From density inequalities to an energy bound: Cm³⁰⁺

The curium ion Cm³⁰⁺ has 66 electrons and a fixed nucleus, with H = Σᵢ(−½∇ᵢ² − 96/rᵢ) + W (continuum, nonrelativistic, atomic units), where W sums 1/rᵢⱼ over 2145 pairs. A state with density ρ has kinetic energy T ≥ K∫ρ^(5/3) with K = 2.235 (Lieb–Thirring, with Frank, Hundertmark, Jex and Nam's constant), and ⟨W⟩ ≥ D(ρ) − C∫ρ^(4/3) with C = 1.68 (Lieb–Oxford), where D is the Hartree energy. Use them to bound Cm³⁰⁺'s lowest energy E.

Bounds are rounded outwards (lower ones down, upper ones up). Gaps and percentages come from the printed numbers.

The Hartree–Fock determinant [Kr] 4d¹⁰ 4f¹⁴ 5s² 5p⁴ ³P gives E ≤ −28010. It has T = 28010 against K∫ρ^(5/3) = 20844, and a repulsion 430 below its Hartree energy against the allowance C∫ρ^(4/3) = 941 (ρ spherically averaged). So Lieb–Thirring gives away 7166, or 26% of T, and Lieb–Oxford 511.

Without W, Lieb–Thirring gives E ≥ −1.471 × 96² × 66^(1/3) ≥ −54787, where the exact shells give −96²(2/2 + 8/8 + 18/18 + 32/32 + 6/50) ≥ −37970. To keep W, use D(ρ) ≥ ∫Vρ − D(σ), which drops D(ρ − σ) ≥ 0. Here σ is a sum of Gaussians of charges q and radii a, with the potential V = Σq erf(r/a)/r. Then E ≥ 66μ − D(σ) + ∫min[Kρ^(5/3) − Cρ^(4/3) − (96/r − V + μ)ρ], minimized over ρ at each point. With (q, a) = (1, 0.0059), (6.3, 0.028), (20.6, 0.09), (37.9, 0.25) and μ = −47, E ≥ −42464. That is still 4494 below the bare shells.

Instead, apply Lieb–Thirring only to a share ε of T, just to tame the concave term, and keep the rest exact. As f(ρ) = εKρ^(5/3) − Cρ^(4/3) ≥ −C²ρ/(4εK), that costs about εT + 66C²/(4εK) = 28010ε + 20.8/ε, which suggests ε ≈ 0.027. The full bound is best at ε = 0.027, which leaves 66 electrons in h = −0.4865∇² − 96/r + V − C²/(0.108K), a shift of about 11.7. Then (q, a) = (1.2, 0.0088), (5, 0.034), (14.7, 0.093), (33.6, 0.25), (11.6, 0.47) gives D(σ) ≤ 8867.47 (the unrounded sum of self-energies near 65.3, 293, 927, 1802, 114 and cross terms near 193, 213, 182, 33.4, 838, 751, 139, 2089, 402, 826) and, per electron, the lower bounds 1s² −4150.99, 2s² −755.35, 2p⁶ −731.96, 3s² −221.63, 3p⁶ −210.35, 3d¹⁰ −189.50, 4s² −85.84, 4p⁶ −80.63, 4d¹⁰ −70.98, 4f¹⁴ −57.64, 5s² −47.58, 5p⁴ −45.34, so E ≥ −20253.54 − 8867.47 ≥ −29122.

A better line under f is a tangent to its convex envelope g, taken at the local value of σ: f(ρ) ≥ g(σ) + g′(σ)(ρ − σ). For ε = 0.038, g = f above ρ = (C/(2εK))³ = 968, where the determinant has about 18 electrons. Now h = −0.481∇² − 96/r + V + g′(σ), with (q, a) = (0.19, 0.0049), (1.2, 0.011), (5.2, 0.037), (15, 0.096), (36.4, 0.26), (8.1, 0.53). The tables give its terms at a few radii (adding V's parts as rounded), and then its filled levels beside the unscreened ones.

r | σ | V | g′(σ)
0.01 | 95900 | 19 + 96 + 155 + 176 + 158 + 17 = 621 | 194
0.02 | 23000 | 9 + 59 + 144 + 174 + 158 + 17 = 561 | 50.8
0.05 | 5660 | 4 + 24 + 98 + 162 + 156 + 17 = 461 | 5.04
0.1 | 1370 | 2 + 12 + 52 + 129 + 151 + 17 = 363 | −7.42
0.2 | 254 | 0.9 + 6.0 + 26.0 + 74.8 + 131.6 + 16.5 = 255.8 | −8.31
0.5 | 13.2 | 0.4 + 2.4 + 10.4 + 30.0 + 72.3 + 13.2 = 128.7 | −8.31
1 | 0.278 | 0.2 + 1.2 + 5.2 + 15.0 + 36.4 + 8.0 = 66.0 | −8.31

subshell | electrons | −96²/(1.924n²) | determinant's orbital energy | level ≥
1s | 2 | −4790 | −4091 | −4031.38
2s | 2 | −1198 | −748 | −741.15
2p | 6 | −1198 | −725 | −720.87
3s | 2 | −532 | −217 | −217.25
3p | 6 | −532 | −205 | −207.06
3d | 10 | −532 | −185 | −187.85
4s | 2 | −299 | −79.1 | −82.52
4p | 6 | −299 | −73.7 | −77.61
4d | 10 | −299 | −63.7 | −68.32
4f | 14 | −299 | −50.0 | −55.18
5s | 2 | −192 | −37.7 | −44.46
5p | 4 | −192 | −35.3 | −42.31

With D(σ) ≤ 8884.00 (the unrounded sum of self-energies near 2.94, 52.2, 292, 935, 2033, 49.4 and cross terms near 21.4, 29.9, 33.5, 30.0, 3.28, 182, 210, 189, 20.7, 855, 813, 89.5, 2223, 255, 564) and ∫[σg′(σ) − g(σ)] ≤ 274.17, E ≥ −19770.22 − 8884.00 − 274.17 ≥ −28929. Other shares, with σ refitted, give:

ε | constant shift: E ≥ | tangent: E ≥ | gain
0.009 | −30150 | −30145 | 5
0.02 | −29189 | −29119 | 70
0.08 | −30243 | −29145 | 1098
0.2 | −34584 | −30091 | 4493

Evaluating each step in the determinant splits the gap (uncertified):

step | constant, ε = 0.027 | tangent, ε = 0.038
Lieb–Oxford | 511 | 511
Lieb–Thirring on εT | 193 | 272
replacing f by a line | 394 | 126
D(ρ − σ) | 1 | 1
the rest (orbital relaxation, mesh and rounding) | 13 | 9

The pointwise, constant and tangent bounds miss the determinant by 52%, 4.0% and 3.3% of its energy. In the last, Lieb–Oxford causes 56% of the gap. The bound −28929 closes 91% of the bare shells' gap. Onsager's smearing, which needs no share of T, gives the best bound, E ≥ −28424. The pointwise, constant and tangent bounds took 0.3, 0.6 and 4 seconds, but the constant one started from the σ of Onsager's bound, which took 4.